Bazley's bounds for two particles on a sphere, with dipolar repulsion

Two spin-½ fermions on the surface of a sphere in ℝ³ have H = −½(∇₁² + ∇₂²) + V, with V = 8/r³ along the chord r, for unit radius. E is the lowest level of symmetry ¹D°, whose states are functions of r times (x₁y₂ − x₂y₁)(z₁ − z₂) + (x₁z₂ − x₂z₁)(y₁ − y₂).

Bounds are rounded outwards (lower ones down, upper ones up); a tiny safety margin can shift even round values. Gaps come from the printed numbers.

Write the state as f(r) times the free state with orbital momenta 1 and 2. On f, H = 4 + K + V, and means ⟨…⟩ have the weight r⁵(4 − r²) on [0, 2]. Here Krᵏ = ¼k(k + 8) rᵏ − k(k + 4) rᵏ⁻², so Kr² = −12 + 5r² and Kr⁴ = −32r² + 12r⁴. ⟨Krᵏ⟩ = 0 and ⟨r⟩ = 32/21 give ⟨r⁻³⟩ = 2/5, ⟨r⁻¹⟩ = 24/35, ⟨r²⟩ = 12/5, ⟨r³⟩ = 128/33, ⟨r⁴⟩ = 32/5, ⟨r⁵⟩ = 1536/143, ⟨r⁶⟩ = 128/7, ⟨r⁷⟩ = 2048/65, ⟨r⁸⟩ = 384/7, ⟨r⁹⟩ = 8192/85 and ⟨r¹¹⟩ = 98304/323.

K has eigenfunctions f₀ = 1, f₁ = 1 − (5/12)r² and f₂ = 1 − r² + (7/32)r⁴, at 0, 5 and 12, and ⟨f₁²⟩ = ⟨1 − (5/6)r² + (25/144)r⁴⟩ = 1 − 2 + 10/9 = 1/9 and ⟨f₂²⟩ = ⟨1 − 2r² + (23/16)r⁴ − (7/16)r⁶ + (49/1024)r⁸⟩ = 1 − 24/5 + 46/5 − 8 + 21/8 = 1/40. If P projects on the first n, Schwarz's inequality gives Bazley's V ≥ P(PV⁻¹P)⁻¹P. K plus this smaller operator is an n × n matrix with all other levels untouched, so its levels are lower bounds. V⁻¹ = r³/8 needs
⟨f₀|r³|f₀⟩ = ⟨r³⟩ = 128/33
⟨f₀|r³|f₁⟩ = ⟨r³ − (5/12)r⁵⟩ = 128/33 − 640/143 = −256/429
⟨f₁|r³|f₁⟩ = ⟨r³ − (5/6)r⁵ + (25/144)r⁷⟩ = 128/33 − 1280/143 + 640/117 = 512/1287
⟨f₀|r³|f₂⟩ = ⟨r³ − r⁵ + (7/32)r⁷⟩ = 128/33 − 1536/143 + 448/65 = 64/2145
⟨f₁|r³|f₂⟩ = ⟨r³ − (17/12)r⁵ + (61/96)r⁷ − (35/384)r⁹⟩ = 128/33 − 2176/143 + 3904/195 − 448/51 = −3712/36465
⟨f₂|r³|f₂⟩ = ⟨r³ − 2r⁵ + (23/16)r⁷ − (7/16)r⁹ + (49/1024)r¹¹⟩ = 128/33 − 3072/143 + 2944/65 − 3584/85 + 4704/323 = 60512/692835.
Normalized, V⁻¹ ≈ [[0.4848, −0.2238, 0.02359], [−0.2238, 0.4476, −0.2414], [0.02359, −0.2414, 0.4367]], which is inverted before rounding.
n = 1 gives the level 8/(128/33) ≈ 2.063 < 5, so E − 4 ≥ 2.062.
For n = 2, inverting and adding K gives [[2.6812, 1.3406], [1.3406, 7.9047]], with lowest eigenvalue 5.29295 − √(2.61175² + 1.3406²) ≈ 2.357 < 12, so E − 4 ≥ 2.357.
For n = 3, inverting and adding K gives [[2.9225, 1.9609, 0.9262], [1.9609, 9.4996, 2.3817], [0.9262, 2.3817, 15.5566]], with lowest eigenvalue 2.377 < 21, so E − 4 ≥ 2.376.

From above, ⟨1/r³ − (5/12)/r⟩ = 2/5 − 2/7 = 4/35 and ⟨1/r³ − (5/6)/r + (25/144)r⟩ = 2/5 − 4/7 + 50/189 = 88/945 give the Ritz matrix [[3.200, 2.743], [2.743, 11.705]], with lowest eigenvalue 7.4525 − √(4.2525² + 2.743²) ≈ 2.392. Here are the bounds on E − 4, with gaps relative to V's shift of this level, about 2.38.
n | lower | upper | gap
1 | 2.062 | 3.201 | 48%
2 | 2.357 | 2.393 | 1.5%
4 | 2.37857 | 2.37883 | 0.011%
8 | 2.378769 | 2.378787 | 0.00076%
16 | 2.37877695 | 2.37877711 | 6.7×10⁻⁶%
32 | 2.37877705978 | 2.37877705986 | 3.4×10⁻⁹%
Altogether 6.37877705978 ≤ E ≤ 6.37877705986.